Bosons with three-body repulsion on the rock-salt lattice at filling 1/2

Each site of the infinite rock-salt lattice (simple cubic, with A and B sites alternating) holds any number of bosons, n = b†b. An A site (1/2 of all) has 6 neighbours, and a B site has 6 neighbours.
H = −Σ_⟨ij⟩ K_ij + Σ u_i, with K_ij = b_i†b_j + h.c. and u = ½n(n − 1) + 2n(n − 1)(n − 2), to which B sites add n.
Bound e, the lowest energy per site at mean density ⟨n⟩ = 1/2.

Bounds and percentage ranges are rounded outwards (lower ends down, upper ends up). Gaps and other percentages come from the printed numbers.

Anderson's bound writes H as a sum of overlapping cluster Hamiltonians h, each at least its lowest level. A chemical potential handles the density: replacing u by v = u + 5.1n shifts e by 2.55. Each h conserves N = Σ n, so small N can be diagonalized (levels at or near the minimum are rounded down, to certified floors). For the tail of large N, h is bounded by a sum of one-site floors, since ±K_ij ≤ n_i + n_j.
A bond, from A to B, has h = −K₁₂ + (1/6)v₁ + (1/6)v₂. On |0, 2⟩, |1, 1⟩, |2, 0⟩ it is [2.2, −√2, 0; −√2, 28/15, −√2; 0, −√2, 28/15]. For N = 0…3 the lowest levels are 0, −0.0702, −0.058, 0.355. For whole n the floor is (1/3)n³ − (11/12)n² + (13/30)n ≥ 0.2n − 8/15 on A and (1/3)n³ − (11/12)n² + 0.6n ≥ 0.2n − 0.2 on B, so h ≥ 0.2N − 11/15, which is at least 0.0666 from N = 4 on. So e ≥ −2.55 + 3 × (−0.0702) ≥ −2.761.

For the star of bonds around a B site, let h be u + 4.87n at the centre, plus the mean of u + 4.87n − 6K over its 6 neighbours. For N = 0…6 the lowest levels are 0, −0.18, −0.323, −0.4013, −0.4004, −0.309, −0.117, and none is below 0.186 from there to N = 14. For whole n the floor is 2n³ − 5.5n² + 3.37n ≥ 2n − 3.26 on the centre and (1/3)n³ − (11/12)n² + 0.395n ≥ 2n − 4.21 on each of 6 tips, so h ≥ 2N − 28.52, which is at least 1.48 from N = 15 on. The stars add up to H with u replaced by u + 4.87n, so e ≥ −2.435 + 1/2 × (−0.4013) ≥ −2.636.

Trial states bound e from above. The best Gutzwiller product of one-site states that was found has probabilities P(0), P(1), … ≈ 0.555, 0.357, 0.084, 0.004, <0.001, … with |⟨b⟩| = 0.72 on A, and 0.609, 0.323, 0.065, 0.003, <0.001, … with |⟨b⟩| = 0.67 on B. From its unrounded amplitudes, on-site energy 0.3642 and hopping −2.9246 give e ≤ −2.560. Products of clusters of 2 sites, holding 1/6 of the bonds, give −2.561. Those of 4 sites, holding 1/3 of the bonds, give −2.563.

In the table, a cluster's bonds first have equal weights within a class, each with its share of its ends. Then each u, n and bond gets its own weight. The chemical potential is optimized for every entry. Sectors up to the listed N are certified one by one, on symmetric states, which hold the lowest level by Perron–Frobenius. Gaps from the reweighted bounds to −2.563 are relative to T = 2.92, the size of the hopping energy in the cluster product.
clusters | sites | N ≤ | states in the largest sector | e ≥ (equal) | e ≥ (reweighted) | gap | seconds
bonds | 2 | 24 | 25 | −2.761 | −2.761 | 6.8% | 0.07
4-rings | 4 | 8 | 55 | −2.701 | −2.701 | 4.7% | 0.04
two 4-rings on one bond | 6, 6 | 12 | 3164 | −2.660 | −2.659 | 3.3% | 2
stars | 7, 7 | 14 | 388 | −2.642 | −2.636 | 2.5% | 0.9

Once averaged over the lattice's symmetries, a state has the same ⟨n⟩, ⟨u⟩ and ⟨K⟩ throughout each class, and reweighting exploits that. The optimum of the equally weighted stars has these uncertified averages:
part | averages | its best share of the class's u or K
α: 1 A site of degree 6 | ⟨n⟩ = 0.51, ⟨u⟩ = 0.09 | <0.01
β: 6 B sites of degree 1 | ⟨n⟩ = 0.42, ⟨u⟩ = 0.47 | <0.01
6 bonds α–β | ⟨K⟩ = 0.91 | <0.01
γ: 1 B site of degree 6 | ⟨n⟩ = 0.49, ⟨u⟩ = 0.59 | 1.00
δ: 6 A sites of degree 1 | ⟨n⟩ = 0.58, ⟨u⟩ = 0.12 | 1.00
6 bonds γ–δ | ⟨K⟩ = 1.06 | 1.00
After reweighting, and leaving out any cluster whose bonds get almost no weight, ⟨u⟩ = 0.10 on A sites, ⟨u⟩ = 0.55 on B sites and ⟨K⟩ = 0.99 on bonds. Leaving the weights of n, of u or of the bonds unoptimized gives −2.639, −2.639 or −2.639. With all weights free, also making equivalent sites agree on every P(n) up to n = 4 adds nothing visible. Thus −2.636 ≤ e ≤ −2.563, and the Gutzwiller bound is too high by 0.10% to 2.7% of T.

With the hopping scaled by s, using reweighted stars:
s | e ≥ | Gutzwiller e ≤ | its largest |⟨b⟩|
1/4 | −0.452 | −0.418 | 0.75
1/2 | −1.166 | −1.113 | 0.74
3/4 | −1.897 | −1.832 | 0.73
5/4 | −3.378 | −3.293 | 0.72
3/2 | −4.121 | −4.030 | 0.72
2 | −5.613 | −5.510 | 0.72
As e is concave in s, the true hopping energy at s = 1 is at least (−5.613 + 2.563)/1 = −3.05 and at most (−2.563 + 0.452)/0.75 < −2.814.